The mixture A₅B in a one-dimensional trap, with contact forces

Five bosons A of mass 2 and one particle B of mass 1 move in ℝ, each with p²/2m + ½mx² (ħ = ω = 1). A pair at distance r has V = 0.5δ(r) for AA and V = −2δ(r) for AB. E is the ground-state energy.

Bounds, including those on the pairs' levels, are rounded outwards (lower ones down, upper ones up). The gap and percentages come from the printed numbers.

The total mass is 10 + 1 = 11. Post's identity makes H − 1/2 a sum of pair terms ½wp² + ½kr² + V, with k = mm′/11 and w = (m + m′)²/(11mm′). For gδ(r) the lowest level is η√(wk), where 2Γ(¾ − η/2)/Γ(¼ − η/2) = −γ and γ = g/(w³k)^¼.
pair | number | k | w | √(wk) | γ | η | level ≥
AA | 10 | 4/11 | 4/11 | 0.3636 | 1.375 | 0.9795 | 0.3561
AB | 5 | 2/11 | 9/22 | 0.272727 | −5.9876416 | −17.918962 | −4.8870
So E ≥ 0.5 + 10 × 0.3561 − 5 × 4.8870 = −20.3740.

The internal kinetic energy of A₅ can be reshared, since any normalized mix of pᵢ − P/N, pⱼ − P′/N′ and two species' relative momentum is conjugate to r, with P and P′ their total momenta. A share s from N bosons of total mass M gives like pairs w = 4s/M, and n unlike pairs √w = Σ√(s(N − 1)²/Mn) + √((M + M′)²/11MM′n). A gives 0.12 (was 10/11) to AA and 0.88 (was 1/11) to AB (20 ms to optimize).
pair | w, rounded down | √(wk) | γ | η | level ≥
AA | 0.12 × 2/5 ≥ 0.048000 | 0.1321 | 6.279 | 1.3336 | 0.1761
AB | [√(0.88 × 8/25) + √(11/50)]² ≥ 0.99940 | 0.42627 | −3.064193 | −4.66850 | −1.9901
Now E ≥ 0.5 + 10 × 0.1761 − 5 × 1.9901 = −7.6895.

From above take exp(−½Σar²), with a = 0.376 for AA and 1.25 for AB. A pair has ⟨r²⟩ = (1/2)R and ⟨δ⟩ = 1/√(πR), where R is its resistance in a network of conductances a. Modes within A have stiffness 5 × 0.376 + 1 × 1.25 = 3.13. Energies are rounded up.
pair | R | (1/4)a(1/m + 1/m′) | (1/4)kR | ⟨V⟩ | all such pairs
AA | 2/3.13 ≈ 0.638978 | 0.0940 | 0.0581 | 0.3530 | 5.0510
AB | (4/5)/3.13 + 1/6.250 ≈ 0.4156 | 0.4688 | 0.0189 | −1.7503 | −6.3130
With the centre of mass, E ≤ −0.7620.

So −7.6895 ≤ E ≤ −0.7620. The gap 6.9275 is 56% of the trial state's Σ|⟨V⟩| = 12.3, and resharing closed 65% of Post's. Gaussians of the unrounded widths overshoot the reshared levels by totals of 2.5378 for AA and 4.2995 for AB, leaving 0.0902 for the trial state's extra kinetic energy and rounding. Attraction wins, as E is below the free 3. Without the trap this state has internal energy −1.937 or less, so some of the atoms bind by themselves.

Changing only AB gives:
V for AB | A's share to AB | Post | reshared | upper
2δ(r) | 0.23 | 5.869 | 5.928 | 8.508
−δ(r) | 0.63 | −2.013 | 0.373 | 2.876
−4δ(r) | 0.984 | −93.715 | −36.474 | −14.246